Low levels of a linear potential with a Yukawa centre in two dimensions, bounded by tangent power laws

In the continuum in two dimensions, H = −∇² + V(r) (ħ = 1, mass ½), with V(r) = r − e^(−0.5r)/r. A level (n,ℓ) has n radial nodes and angular momentum ℓ. Bound (0,0), (0,1), (1,0), (1,1), (0,3), (1,2), (0,4), (2,1) and (3,0), with errors relative to each level's kinetic energy.

Bounds are rounded outwards (lower ones down, upper ones up). Errors and gaps come from the printed numbers.

Here V′ = 1 + 0.5(2 + r)e^(−0.5r)/r² is positive, and V″ = −0.25(8 + 4r + r²)e^(−0.5r)/r³. If V is a convex function of h(r), each tangent c + a h lies below V and bounds every level from below, by min–max. Concavity gives upper bounds. Any contact radius t is valid. The tables round the best t, and give the tangent's a and c, the level in the potential a h, and the bound that results. Errors are measured from the middle of the node count's intervals, in the last table.

For h = −1/r, rV″ + 2V′ = 2 − 0.25e^(−0.5r) is positive, so V is convex in h. Then a = t² + (1 + 0.5t)e^(−0.5t) and c = 2t + 0.5e^(−0.5t). The Coulomb levels give E ≥ c − 0.25a²/N², with N = n + ℓ + 0.5. This is best where t³V′ = t³ + (t + 0.5t²)e^(−0.5t) equals 2N².
level | N | t | a | c | level of a h | lower | error
(0,0) | 0.5 | 0.43 | 1.165 | 1.263 | −1.357 | −0.10 | 22%
(0,1) | 1.5 | 1.48 | 3.021 | 3.199 | −1.014 | 2.18 | 31%
(1,0) | 1.5 | 1.48 | 3.021 | 3.199 | −1.014 | 2.18 | 62%
(1,1) | 2.5 | 2.2 | 5.539 | 4.566 | −1.227 | 3.33 | 58%
(0,3) | 3.5 | 2.8 | 8.432 | 5.723 | −1.451 | 4.27 | 18%
(1,2) | 3.5 | 2.8 | 8.432 | 5.723 | −1.451 | 4.27 | 47%
(0,4) | 4.5 | 3.4 | 12.053 | 6.891 | −1.794 | 5.09 | 15%
(2,1) | 3.5 | 2.8 | 8.432 | 5.723 | −1.451 | 4.27 | 70%
(3,0) | 3.5 | 2.8 | 8.432 | 5.723 | −1.451 | 4.27 | 82%

For h = r², rV″ − V′ = (−3/r² − 1.5/r − 0.25)e^(−0.5r) − 1 is negative, so V is concave in h. Then a = 0.5/t + 0.25(2 + t)e^(−0.5t)/t³ and c = 0.5t − 0.25(6 + t)e^(−0.5t)/t. The oscillator gives E ≤ c + M√a, with M = 4n + 2ℓ + 2. This is best where t³V′ = t³ + (t + 0.5t²)e^(−0.5t) equals 0.5M².
level | M | t | a | c | level of a h | upper | error
(0,0) | 2 | 1.02 | 0.9174 | −0.523 | 1.916 | 1.40 | 72%
(0,1) | 4 | 1.87 | 0.3255 | 0.522 | 2.282 | 2.81 | 23%
(1,0) | 6 | 2.5 | 0.2206 | 1.006 | 2.818 | 3.83 | 49%
(1,1) | 8 | 3.1 | 0.1704 | 1.394 | 3.302 | 4.70 | 26%
(0,3) | 8 | 3.1 | 0.1704 | 1.394 | 3.302 | 4.70 | 8.3%
(1,2) | 10 | 3.6 | 0.14385 | 1.690 | 3.793 | 5.49 | 19%
(0,4) | 10 | 3.6 | 0.14385 | 1.690 | 3.793 | 5.49 | 6.5%
(2,1) | 12 | 4.1 | 0.1248 | 1.971 | 4.239 | 6.21 | 25%
(3,0) | 14 | 4.6 | 0.1104 | 2.242 | 4.652 | 6.90 | 32%

For h = r, V″ = −0.25(8 + 4r + r²)e^(−0.5r)/r³ is negative, so V is concave in h. Then a = 1 + 0.5(2 + t)e^(−0.5t)/t² and c = (−2/t − 0.5)e^(−0.5t). By scaling, E ≤ c + ε a^(2/3), where ε is a node-count bound for −∇² + r.
level | ε | t | a | c | level of a h | upper | error
(0,0) | 1.7373 | 0.9 | 2.1414 | −1.7358 | 2.8863 | 1.16 | 57%
(0,1) | 2.8721 | 1.78 | 1.245 | −0.667 | 3.324 | 2.66 | 10%
(1,0) | 3.6703 | 2.4 | 1.115 | −0.402 | 3.947 | 3.55 | 30%
(1,1) | 4.4931 | 2.9 | 1.06833 | −0.279 | 4.696 | 4.42 | 8.7%
(0,3) | 4.6582 | 3 | 1.06198 | −0.2603 | 4.8487 | 4.589 | 1.5%
(1,2) | 5.263 | 3.5 | 1.0390 | −0.1862 | 5.3990 | 5.213 | 3.9%
(0,4) | 5.4291 | 3.6 | 1.0357 | −0.1745 | 5.5576 | 5.384 | 0.80%
(2,1) | 5.8672 | 3.9 | 1.0276 | −0.144 | 5.975 | 5.84 | 6.9%
(3,0) | 6.4741 | 4.3 | 1.0198 | −0.112 | 6.559 | 6.45 | 13%

A validated node count gives the true levels. They are shown with the gap between the best bounds above, the uncertified kinetic energy and mean radius, and the local power 1 + rV″/V′ there:
level | E between | envelope gap | ⟨T⟩ | ⟨r⟩ | power
(0,0) | 0.248 and 0.249 | 79% | 1.59 | 0.742 | −0.33
(0,1) | 2.543 and 2.544 | 41% | 1.16 | 1.74 | 0.51
(1,0) | 3.105 and 3.106 | 92% | 1.49 | 2.21 | 0.68
(1,1) | 4.277 and 4.278 | 67% | 1.63 | 2.88 | 0.81
(0,3) | 4.5651 and 4.5652 | 20% | 1.63 | 3.04 | 0.84
(1,2) | 5.1420 and 5.1421 | 51% | 1.84 | 3.43 | 0.88
(0,4) | 5.3690 and 5.3691 | 16% | 1.86 | 3.57 | 0.89
(2,1) | 5.698 and 5.699 | 77% | 2.05 | 3.82 | 0.91
(3,0) | 6.162 and 6.163 | 95% | 2.30 | 4.18 | 0.93

Of the eight steps between these levels in order of energy, the envelopes prove (0,0) < (0,1).